Weighted clusters for the spin-1/2 J–Q model on a six-coordinated cubic net, Q = 5

Spins 1/2 sit on an infinite six-coordinated cubic net. Its 3D cell has four sites (A1 to A4), and A2(1,0,−1) is A2 shifted by (1,0,−1) cells. Each cell's twelve bonds are equivalent, with J = 1: A1–A2, A1–A2(1,0,−1), A1–A3, A1–A3(1,−1,0), A1–A4(0,−1,0), A1–A4(0,0,−1), A2–A3(0,−1,0), A2–A3(0,0,1), A2–A4, A2–A4(−1,−1,0), A3–A4, A3–A4(−1,0,−1).
H = Σ J Sᵢ·Sⱼ − Q Σ R counts each bond once, with Q = 5 and ħ = 1. Each cell has a term R on the rings A1–A2–A3(0,−1,0)–A4(0,−1,0), A1–A2–A4–A3, A1–A2(1,0,−1)–A3(1,0,0)–A4(0,0,−1), A1–A2(1,0,−1)–A4(0,−1,−1)–A3(1,−1,0), A1–A3–A2(0,0,−1)–A4(0,0,−1) and A1–A3(1,−1,0)–A2(1,0,0)–A4(0,−1,0). On a ring 1–2–3–4, R = Π₁₂Π₃₄ + Π₁₄Π₂₃, with the singlet projector Πᵢⱼ = 1/4 − Sᵢ·Sⱼ. Bound the ground-state energy per site, e.

Bounds are rounded outwards (lower ones down, upper ones up). Gaps and percentages come from the printed numbers.

Let c be the mean of ⟨S·S⟩ over the bonds and r that of ⟨R⟩ over the rings. Then e = 3c − 7.5 r. One bond has S·S = −3/4, 1/4 at total spin 0, 1, with levels −0.75, 0.25. R lies between 0 and 3/2. Term by term, e ≥ −3 × 0.75 − (3/2) × 7.5 = −13.5000.

Any state bounds e from above. These repeat a unit along the given cell vectors, perhaps with commuting or disjoint gates on top, so that interval arithmetic can evaluate them on the infinite lattice.
optimized unit | repeated by | e ≤
eight unentangled spins | (1,1,0) (1,0,1) (0,1,1) | −4.5 + 10⁻⁶
one 8-site cluster | (1,1,0) (1,0,1) (0,1,1) | −5.0916
one 16-site cluster joined by four 4-site gates | (1,1,−2) (1,0,1) (0,1,1) | −5.4132

For Anderson's cluster bound, spread one cell's total couplings, 12 for c and −30 for r, over the matching terms in a cluster, to make an operator W. Averaged over its symmetry copies, ⟨W⟩ = 4e in the ground state, so e ≥ λ/4 for its lowest eigenvalue λ. The weights can be tuned, and other terms added with weights that cancel over equivalent places, since neither changes that average. These are six of 41 clusters tried with tuned weights, each the best trade-off of bound and simplicity in its size range, except IV, picked as a weaker contrast:
I, a square with two of its 16 neighbours: A1, A2, A4, A3, A3(0,−1,0), A3(0,0,1)
II, A1 with five of its six neighbours and two further sites: A1, A2, A3, A4(0,−1,0), A4(0,0,−1), A3(1,−1,0), A2(1,0,0), A2(0,0,−1)
III, A1 with its six neighbours and four further sites: A1, A2, A2(1,0,−1), A3, A4(0,−1,0), A4(0,0,−1), A3(1,−1,0), A3(1,0,0), A4(0,−1,−1), A4, A3(0,−1,0)
IV, a hexagon with six of its 18 neighbours: A1, A2, A4, A1(0,0,1), A2(1,0,0), A4(0,−1,0), A3, A3(0,−1,0), A3(0,0,1), A3(1,−1,0), A3(1,0,1), A3(1,−1,1)
V, A1 with its six neighbours and six further sites: A1, A2, A3, A4(0,−1,0), A4(0,0,−1), A2(1,0,−1), A3(1,−1,0), A4, A2(1,0,0), A2(0,0,−1), A3(1,0,0), A3(0,−1,0), A4(0,−1,−1)
VI, A1 with its six neighbours and seven further sites: A1, A2, A2(1,0,−1), A3, A4(0,−1,0), A4(0,0,−1), A3(1,−1,0), A3(1,0,0), A4(0,−1,−1), A1(−1,0,1), A4, A3(0,−1,0), A2(1,0,0), A2(0,0,−1)

The table has certified lower bounds on e, with the number of free weights in brackets. The gap is from a row's best bound to the best trial state's energy, relative to 4.4757, that state's depth below the infinite-temperature energy −0.9375.
cluster | sites | bonds | equal weights | tuned weights | added pair terms | added four-site terms | gap | seconds
I | 6 | 6 | −12.2608 | −8.4787 (2) | −8.4047 (4) | −8.3958 (5) | 67% | 0.1
II | 8 | 9 | −9.5805 | −7.4028 (4) | −7.2469 (9) | −7.1451 (41) | 39% | 0.3
III | 11 | 14 | −8.7706 | −6.6956 (3) | −6.5675 (11) | −6.4563 (109) | 23% | 12
IV | 12 | 18 | −7.7296 | −7.7284 (1) | −7.5244 (3) | −7.4964 (13) | 47% | 0.7
V | 13 | 18 | −7.7840 | −6.5586 (1) | −6.4489 (4) | −6.4269 (20) | 23% | 4
VI | 14 | 19 | −7.7376 | −6.5586 (12) | −6.4238 (42) | not run | 23% | 12
On VI, tuned weights close 51% of the gap from −7.7376 and added pair terms 5.8%. The 11 sites of III beat the 12 of IV by 1.0401.

Number the sites of V from 1 to 13. Each row's terms share its weight evenly.
for | terms | equal weight | mean in a ground state of that W | tuned weight
c | 1–2, 1–3, 1–4, 1–5, 1–6, 1–7 | 4 | −0.277 | 47.2
c | 2–8, 2–12, 3–8, 3–10, 4–9, 4–12, 5–10, 5–11, 6–11, 6–13, 7–9, 7–13 | 8 | −0.426 | −35.2
r | 1–2–8–3, 1–2–12–4, 1–3–10–5, 1–6–11–5, 1–6–13–7, 1–7–9–4 | −30 | 0.887 | −30
Equal weights let c be −0.426 on 2–8 but −0.277 on the equivalent 1–2. Tuning gives these two terms the weights −2.9 and 7.9, and both means become −0.316 in a mixture of the tuned W's lowest states. For total Sᶻ = 1/2, 3/2, 5/2, 7/2, 9/2, W's lowest levels are −26.2365, −26.2365, −26.1994, −25.9344, −25.1631, and no other sector goes below the least of them. With these rounded weights, interval Cholesky factorization proves W ≥ −26.2366, so e ≥ −6.5592. The table's −6.5586 comes from a separate certificate, with the weights tuned to seven decimals.

That optimum still tells apart operators that the lattice makes equivalent. Added terms equalize the set below, the best of up to four tried, using two of the three further free weights.
added terms | mean beforehand | weight
S·S on 1–8, 1–9, 1–10, 1–11, 1–12, 1–13 | 0.188 | −18.2
S·S on 2–3, 2–4, 3–5, 4–7, 5–6, 6–7 | 0.238 | 17
S·S on 8–9, 8–11, 9–11, 10–12, 10–13, 12–13 | 0.221 | 1.2
The three earlier weights are now 52.6, −40.6, −30. With this rounding, W ≥ −25.7958, so e ≥ −6.4490, a gain of 0.1102. The table's −6.4489 comes from a separate certificate, with all four free weights tuned to seven decimals.

The best lower bound is the table's entry for VI with added pair terms, whose certificate isn't printed. So −6.4238 ≤ e ≤ −5.4132, which is 0.9132 to 1.9238 below the unentangled state's −4.5. Diagonalizing 20 sites with periods (1,0,0) (0,2,−1) (0,1,2) gives an uncertified −5.2169, which the upper bound rules out for the infinite lattice.
uncertified mean | optimum of cluster VI | best trial state | difference × coefficient in e
c | −0.3113 | −0.2823 | 0.0870
r | 0.7320 | 0.6089 | 0.9233
The last column adds up to 1.0103, which differs from cluster VI's gap of 1.0106 owing to rounding.

Retuning cluster V, without added terms, at other values of Q gives these bounds, beside its uncertified means:
Q | e ≥ | c | r
2 | −3.1987 | −0.32 | 0.74
3 | −4.3165 | −0.32 | 0.75
4 | −5.4369 | −0.32 | 0.75
6 | −7.6811 | −0.31 | 0.75
7 | −8.8041 | −0.31 | 0.75
9 | −11.0510 | −0.31 | 0.75
Used as a trial state at another Q, the original ground state has energy e + (−1.5 r)(Q − 5), which can't be below that row's bound. Since e ≤ −5.4132, Q = 9 gives r ≤ (−11.0510 + 5.4132)/(−6) ≤ 0.940 and Q = 2 gives r ≥ (−3.1987 + 5.4132)/4.5 ≥ 0.492.